Lower bounds from spin-reflection positivity for a star with 8 arms in the Hubbard model

The nine sites have one orbital each, and the eight bonds are 1–2, 1–3, 1–4, 1–5, 1–6, 1–7, 1–8 and 1–9. The Hamiltonian is H = −t Σ hᵢⱼ + U Σ nᵢ↑nᵢ↓, where hᵢⱼ = Σσ (c†ᵢσ cⱼσ + h.c.) hops along a bond. Here t = 1 and U = 3, so energies are in units of t.

E(M) is the lowest energy of this finite lattice model with nine electrons and Sᶻ = M, that is, with total spin at least M. We certify these energies and the spin gap.

Bounds are rounded outwards (lower ones down, upper ones up), unless marked ≈. Differences and percentages come from the printed numbers.

Sites 2, 3, 4, 5, 6, 7, 8 and 9 form one sublattice, against one in the other, and we start from half the difference, M = 7/2. Exchange particles and holes for the down spins, with a sign on one sublattice. A state becomes a 9×9 matrix W, indexed by the occupations a of eight up electrons and b of eight down holes. H acts as L(W) = TW + WT + D∘W, where T is the spinless hopping, ∘ multiplies entries, and D(a, b) = 24 − 3a·b. The cross term is minus a Gram matrix.

Replacing a Hermitian W by |W| can't raise that term and changes no other, so some lowest state has W₀ ⪰ 0 (Lieb). If W ≻ 0 and L(W) ⪰ eW, then E(7/2) tr(W₀W) = tr(W₀L(W)) ≥ e tr(W₀W). This matrix form of Barta's bound needs only 9×9 factorizations for 81 amplitudes. The one-electron levels are ±2.828 and 0 (seven times). W = 1 has L(W) = 2T, so the lowest eight give e ≈ 2×(−2.828) = −5.656. The best determinant found gives −3.70989 and a converged Lanczos vector −3.79830. Errors below are measured from the latter, as shares of the correlation energy between the two, 0.08841.

The matrix exp(−βT) is a projected spin-density-wave state, and multiplying its entries by exp(−gD), a Gutzwiller factor, keeps it positive. With tr W² = 1 and δ = 10⁻⁷ added to the diagonal, the largest e and the Rayleigh quotient bracket E(7/2) (a dash is below −100):

β | g = 0 | g = 0.05 | g = 0.1 | g = 0.2 | g = 0.3
0.3 | [−4.28, −1.8] | [−4.35, −1.7] | [−4.45, −1.5] | [−4.65, −1.2] | [−4.9, −0.9]
0.5 | [−12.2, −2.88] | [−4.35, −2.7] | [−4.13, −2.5] | [−4.32, −2.1] | [−4.56, −1.7]
0.7 | [−47, −3.39] | [−7.7, −3.38] | [−4.07, −3.30] | [−4.14, −2.96] | [−4.41, −2.4]
1.5 | [–, −3.53] | [−12.9, −3.67] | [−4.49, −3.758] | [−3.93, −3.68] | [−4.26, −3.32]
3 | [–, −3.50] | [−19, −3.65] | [−8.5, −3.747] | [−3.91, −3.701] | [−4.24, −3.36]
10 | [–, −3.50] | [−19, −3.65] | [−8.6, −3.747] | [−3.91, −3.701] | [−4.24, −3.36]

The best lower bound here, at β = 10 and g = 0.2, errs by 126%, and the best upper bound, at β = 1.5 and g = 0.1, by 46%.

After 4 Lanczos steps, W's eigenvalues begin 0.993, 0.071, 0.036, 0.036 and 0.036. With δ = 10⁻⁷ it proves −3.79831 ≤ E(7/2) ≤ −3.79830, in <0.01 s. Other sectors go the same way.

M | size of W | free electrons | E(M) ≥ | E(M) ≤ | E(M) − E(M − 1)
1/2 | 126 | −5.656 | −3.7984 | −3.7983 | –
3/2 | 84 | −5.656 | −3.7984 | −3.7983 | [−0.0001, 0.0001]
5/2 | 36 | −5.656 | −3.7984 | −3.7983 | [−0.0001, 0.0001]
7/2 | 9 | −5.656 | −3.7984 | −3.7983 | [−0.0001, 0.0001]
9/2 | 1 | 0.000 | 0.0000 | 0.0000 | [3.7983, 3.7984]

So E(7/2) belongs to an octet, no state lies more than 0.0001 below it, and the lowest state of higher spin is 3.7983 to 3.7984 above it, against 5.656 for free electrons.